Positive kernels for the spin-½ chain with Heisenberg couplings (2/3)^(r − 1) and short-range Heisenberg bonds

Each site n ∈ ℤ has a spin Sₙ of length ½ (ħ = 1), and

H = Σₙ Σᵣ J(r) Sₙ·Sₙ₊ᵣ + Σₙ [−0.5 Sₙ·Sₙ₊₁],

with J(r) = (2/3)^(r − 1) for every r ≥ 1. Bound the ground-state energy per site, e, with no cut-off on the range.

Bounds are rounded outwards (lower ones down, upper ones up), and each term of a lower bound, such as the self-energy, is rounded down. Gaps and percentages come from the printed numbers.

For a block of ℓ adjacent spins with total spin T, let Q(ℓ) = T² ≥ 0. Summed over positions, it holds each pair at distance r < ℓ with weight 2(ℓ − r), and each Sₙ² with weight ℓ. Since J = 1, 2/3, 4/9, 8/27, 16/81, 32/243, … is convex, the numbers a(ℓ) = [J(ℓ − 1) − 2J(ℓ) + J(ℓ + 1)]/2 are positive: a(4) = 2/81, a(5) = 4/243, a(6) = 8/729, a(7) = 16/2187, …. Per site, the sum of a(ℓ)Q(ℓ) over ℓ ≥ 4 is ½G(0) Sₙ² + Σᵣ G(r) Sₙ·Sₙ₊ᵣ, where G equals J for r ≥ 3 and continues inwards along a straight line, G(2) = 16/27, G(1) = 20/27 and G(0) = 8/9. G is called a positive kernel because this operator is nonnegative. Odd blocks have half-integer spin and Q ≥ 3/4, so it is even at least (3/4)[a(5) + a(7) + …] ≥ 0.0222.

Taking that operator out of H leaves J − G = 7/27 at r = 1 and 2/27 at r = 2, the short-range terms, and the self-energy −(4/9) Sₙ² = −1/3. Apart from that constant, this is the sum of the translates of

K = −(13/108) (S₁·S₂ + S₂·S₃) + (2/27) S₁·S₃,

and so at least K's lowest level per site. The sectors of K begin at −1/18 ≈ −0.0556 for total spin ½ (2 multiplets) and −1/24 ≈ −0.042 for 3/2 (1). So e ≥ −0.0556 − 0.3334 + 0.0222 = −0.3668.

A matrix-product state of bond dimension 24, with blocks of over 49 spins bounded piecewise by Cauchy–Schwarz, gives e ≤ −0.267. It has ⟨Q(4)⟩ = 1.25, ⟨Q(5)⟩ = 1.27, ⟨Q(6)⟩ = 1.42, ⟨Q(7)⟩ = 1.44 and ⟨Q(12)⟩ = 1.42. Its Σ a(ℓ)[⟨Q(ℓ)⟩ − min Q(ℓ)] over 4 ≤ ℓ ≤ 49 is 0.076, which is 76% of the gap from −0.267 down to −0.3668.

Using only blocks with ℓ ≥ 6 gives G(0), …, G(4) ≈ 0.5267, 0.4609, 0.3951, 0.3292, 0.2634, so J − G ≈ 0.5391, 0.2716, 0.1152, 0.0329. Sharing each remaining term unevenly among its copies on five spins gives

K = 0.005 S₁·S₂ + 0.01455 S₂·S₃ + 0.01455 S₃·S₄ + 0.005 S₄·S₅ + 0.115 S₁·S₃ + 0.0416 S₂·S₄ + 0.115 S₃·S₅ + 0.0576 S₁·S₄ + 0.0576 S₂·S₅ + 0.0329 S₁·S₅.

The sectors of K begin at −0.1440 for total spin ½, −0.079 for 3/2 and 0.1147 for 5/2. So e ≥ −0.1440 − 0.1976 (self-energy) + 0.0098 (odd blocks) − 0.0001 (rounding of the couplings) = −0.3319.

Below, couplings that fit in a cluster are bounded by minimizing over density matrices with equal left and right marginals. The longer ones are each set to their least value, −0.75 J(r), or absorbed in a kernel that equals J at those distances. It is the straight line, or an optimized one that may hold any squares of weighted sums of 25 adjacent spins and reweight the odd blocks. A gap is the distance to −0.267 as a fraction of |e| ≈ 0.267.

spins | ΣJ beyond the cluster | bond by bond | gap | straight line | gap | optimized | gap | its time
3 | 1.3 | −1.50001 | 462% | −0.3667 | 37% | −0.347 | 30% | 0.1 s
4 | 0.89 | −1.167 | 337% | −0.3667 | 37% | −0.347 | 30% | 0.1 s
5 | 0.59 | −0.846 | 217% | −0.3316 | 24% | −0.314 | 18% | 0.1 s
6 | 0.40 | −0.672 | 152% | −0.316 | 18% | −0.298 | 12% | 0.1 s
7 | 0.26 | −0.524 | 96% | −0.299 | 12% | −0.293 | 9.7% | 0.4 s
8 | 0.18 | −0.457 | 71% | −0.299 | 12% | −0.293 | 9.7% | 0.3 s
9 | 0.12 | −0.384 | 44% | −0.283 | 6.0% | −0.279 | 4.5% | 0.7 s
10 | 0.078 | −0.352 | 32% | −0.282 | 5.6% | −0.278 | 4.1% | 5 s

Altogether −0.278 ≤ e ≤ −0.267. The lower bound comes from the table's optimized entry for ten spins, by a separate certificate that is not printed. On ten spins the optimized kernel leaves a gap of 0.011, 7.7 times smaller than the 0.085 from bounding far bonds one by one. The kernels there, and the uncertified means of Sₙ·Sₙ₊ᵣ, are:

r | J | straight-line G | optimized G | mean with the optimized G | in the trial state
0 | – | 0.113 | 0.146 | – | –
1 | 1.0 | 0.104 | 0.142 | 0.058 | 0.011
2 | 0.67 | 0.095 | 0.134 | −0.369 | −0.404
3 | 0.44 | 0.087 | 0.123 | −0.247 | −0.099
4 | 0.30 | 0.078 | 0.110 | 0.074 | 0.128
5 | 0.20 | 0.069 | 0.095 | 0.217 | 0.064
6 | 0.13 | 0.061 | 0.080 | 0.074 | −0.065
7 | 0.088 | 0.052 | 0.065 | −0.247 | −0.041
8 | 0.059 | 0.043 | 0.050 | −0.369 | 0.030
9 | 0.039 | 0.035 | 0.038 | 0.058 | 0.026